Weighted clusters for a compass-type model on the trillium lattice, K = (1, 1, 1)

Spins 1/2 with Pauli matrices σ = (X, Y, Z) sit on the infinite trillium lattice (a chiral cubic net with three triangles at each site). Its 3D cell has four sites (A1 to A4), and A3(1,0,0) is A3 shifted by (1,0,0) cells. Each cell's twelve bonds form three symmetry classes:
class 1, K₁ = 1: x-bonds A1–A3(1,0,0), A1–A4, A2–A3, A2–A4(−1,1,0) (making chains)
class 2, K₂ = 1: y-bonds A1–A4(0,0,−1), A2–A3(0,0,1); z-bonds A1–A3, A2–A4(0,1,0) (making chains)
class 3, K₃ = 1: x-bonds A1–A2, A1–A2(0,−1,0), A3–A4(−1,0,−1), A3–A4(−1,1,−1) (making chains)
H = Σ K σᵞᵢσᵞⱼ counts each bond once. Here γ is the bond's own axis. Bound the ground-state energy per site, e.

Bounds are rounded outwards (lower ones down, upper ones up). Unless stated otherwise, gaps and percentages come from the printed numbers.

Let k₁, k₂, k₃ be the means of ⟨σᵞσᵞ⟩ over each class. Then e = k₁ + k₂ + k₃. A symmetry that permutes the bonds' axes permutes X, Y and Z with them, by a rotation that includes time reversal if the permutation is odd. A site's half of its bonds splits by axis into anticommuting sums, with norms (2, 0.5, 0.5) at A1. Their squares add, so e ≥ −√(2² + 0.5² + 0.5²) ≥ −2.1214.

Any state bounds e from above. These repeat a unit along the given cell vectors, perhaps with commuting or disjoint gates on top, so that interval arithmetic can evaluate them on the infinite lattice.
optimized unit | repeated by | e ≤
eight unentangled spins | (1,0,1) (1,0,−1) (0,1,0) | −2 + 10⁻⁶
eight spins with 24 commuting gates exp(−iθSᶻSᶻ), one a bond, in local axes | (1,0,1) (1,0,−1) (0,1,0) | −2.0620
one 16-site cluster | (1,1,1) (1,1,−1) (1,−1,1) | −2.0350
one 16-site cluster joined by four 4-site gates | (1,1,−1) (1,0,1) (1,−1,−1) | −2.0549

For Anderson's cluster bound, spread one cell's total couplings, 4 for k₁, 4 for k₂ and 4 for k₃, over the matching terms in a cluster, to make an operator W. Averaged over its symmetry copies, ⟨W⟩ = 4e in the ground state, so e ≥ λ/4 for its lowest eigenvalue λ. The weights can be tuned, and other terms added with weights that cancel over equivalent places, since neither changes that average. These are five of 46 clusters tried with tuned weights, each the best trade-off of bound and simplicity in its size range, except V, picked as a weaker contrast:
I, A1 with four of its six neighbours: A1, A2(0,−1,0), A4, A3, A4(0,0,−1)
II, A1 with its six neighbours: A1, A2(0,−1,0), A4, A2, A3, A3(1,0,0), A4(0,0,−1)
III, a class-1 bond with seven of its nine neighbours: A1, A3(1,0,0), A4(0,0,−1), A2, A3, A2(1,0,0), A1(1,0,0), A4, A2(0,−1,0)
IV, a class-1 bond with eight of its nine neighbours and one further site: A1, A3(1,0,0), A4(0,0,−1), A2, A3, A2(1,0,0), A1(1,0,0), A4, A2(0,−1,0), A4(0,1,−1), A4(0,1,0)
V, a pentagon with six of its 15 neighbours: A1, A2, A4(0,1,0), A2(1,0,0), A3(1,0,0), A1(0,1,0), A3(1,0,1), A4, A4(0,1,−1), A1(1,0,0), A3

The table has certified lower bounds on e, with the number of free weights in brackets. The gap is from a row's best bound to the best trial state's energy, relative to that energy's magnitude, 2.0620.
cluster | sites | bonds by class | equal weights | tuned weights | added pair terms | added four-site terms | gap | seconds
I | 5 | 1+3+1 | −2.1559 | −2.1214 (2) | −2.0755 (6) | none free | 0.65% | <0.1
II | 7 | 3+3+3 | −2.1503 | −2.0944 (6) | −2.0683 (18) | not run | 0.31% | 0.2
III | 9 | 4+4+4 | −2.1445 | −2.0864 (9) | −2.0653 (51) | not run | 0.16% | 5
IV | 11 | 5+5+5 | −2.1445 | −2.0844 (12) | −2.0647 (99)* | not run | 0.13% | 53
V | 11 | 6+5+6 | −2.1444 | −2.1271 (14) | −2.1269 (99) | not run | 3.1% | 3
A * marks a search that stopped early. On IV, tuned weights close 73% of the gap from −2.1445 and added pair terms 24%. The 9 sites of III beat the 11 of V by 0.0616.

Number the sites of III from 1 to 9. Each row's terms share its weight evenly.
for | terms | equal weight | mean in a ground state of that W | tuned weight
k₁ | 1–2 | 1 | −0.922 | 3.9
k₁ | 1–8 | 1 | −0.847 | 0.1
k₁ | 2–6 | 1 | −0.968 | 0
k₁ | 4–5 | 1 | −0.975 | 0
k₂ | 1–3 | 1 | −0.216 | 1.4
k₂ | 1–5 | 1 | −0.212 | 1.4
k₂ | 2–7 | 1 | −0.250 | 0.6
k₂ | 8–9 | 1 | −0.480 | 0.6
k₃ | 1–4 | 1 | −0.949 | 0.3
k₃ | 1–9 | 1 | −0.847 | 3.7
k₃ | 2–3 | 1 | −0.945 | 0
k₃ | 6–7 | 1 | −0.968 | 0
Equal weights let k₂ be −0.480 on 8–9 but −0.212 on the equivalent 1–5. Tuning gives these two terms the weights 0.60 and 1.4, and both means become −0.178 in a mixture of the tuned W's lowest states. With these rounded weights, interval Cholesky factorization proves W ≥ −8.3453, so e ≥ −2.0864.

That optimum still tells apart operators that the lattice makes equivalent. Added terms equalize the sets (a), (b) and (c) in turn, each the best of up to four tried, using eight of the 42 further free weights.
set | added terms | mean just before its turn | weight
(a) | X₁X₃ | 0.971 | −1.538
(a) | X₁X₅ | 0.950 | −1.57
(a) | X₂X₇ | 0.972 | 0.582
(a) | X₈X₉ | 1.000 | 2.526
(b) | Z₁Z₃ | 0.147 | 0.256
(b) | Y₁Y₅ | 0.154 | 0.264
(b) | Y₂Y₇ | 0.143 | −0.144
(b) | Y₈Y₉ | 0.129 | −0.376
(c) | X₁X₇ | −0.942 | 0.946
(c) | X₃X₈ | −0.965 | −0.824
(c) | X₄X₆ | −0.976 | −0.122
The twelve earlier weights are now 1.812, 3.582, 0.125, −1.519, 1.762, 1.718, 0.144, 0.376, 1.688, 2.989, −0.68, 0.003. With this rounding, W ≥ −8.2688, so e ≥ −2.0672, a gain of 0.0192. With unrounded weights, the three steps bring 83%, 13% and 4% of the gain. The table's −2.0653 comes from a separate certificate, with all 51 free weights tuned to seven decimals.

The best lower bound is the table's entry for IV with added pair terms, whose certificate isn't printed. So −2.0647 ≤ e ≤ −2.0620, which is 0.0620 to 0.0647 below the unentangled state's −2. Diagonalizing 16 sites with periods (1,1,−1) (1,0,1) (1,−1,−1) gives an uncertified −2.0625.
uncertified mean | optimum of cluster IV | best trial state | difference × coefficient in e
k₁ | −0.9640 | −0.9695 | −0.0055
k₂ | −0.1358 | −0.1231 | 0.0127
k₃ | −0.9647 | −0.9695 | −0.0048
The last column adds up to 0.0024, which differs from cluster IV's gap of 0.0027 as its optimum's means are only approximate.

Retuning cluster IV, without added terms, at other values of K₃ gives these bounds, beside its uncertified means:
K₃ | e ≥ | k₁ | k₂ | k₃
0.25 | −1.3887 | −0.88 | −0.29 | −0.87
0.5 | −1.6143 | −0.92 | −0.24 | −0.92
0.75 | −1.8473 | −0.94 | −0.20 | −0.94
1.25 | −2.3248 | −0.97 | −0.15 | −0.97
1.5 | −2.5672 | −0.97 | −0.14 | −0.97
2 | −3.0559 | −0.98 | −0.11 | −0.98
Used as a trial state at another K₃, the original ground state has energy e + (k₃)(K₃ − 1), which can't be below that row's bound. Since e ≤ −2.0620, K₃ = 2 gives k₃ ≥ (−3.0559 + 2.0620)/1 ≥ −0.994 and K₃ = 0.25 gives k₃ ≤ (−1.3887 + 2.0620)/(−0.75) ≤ −0.897.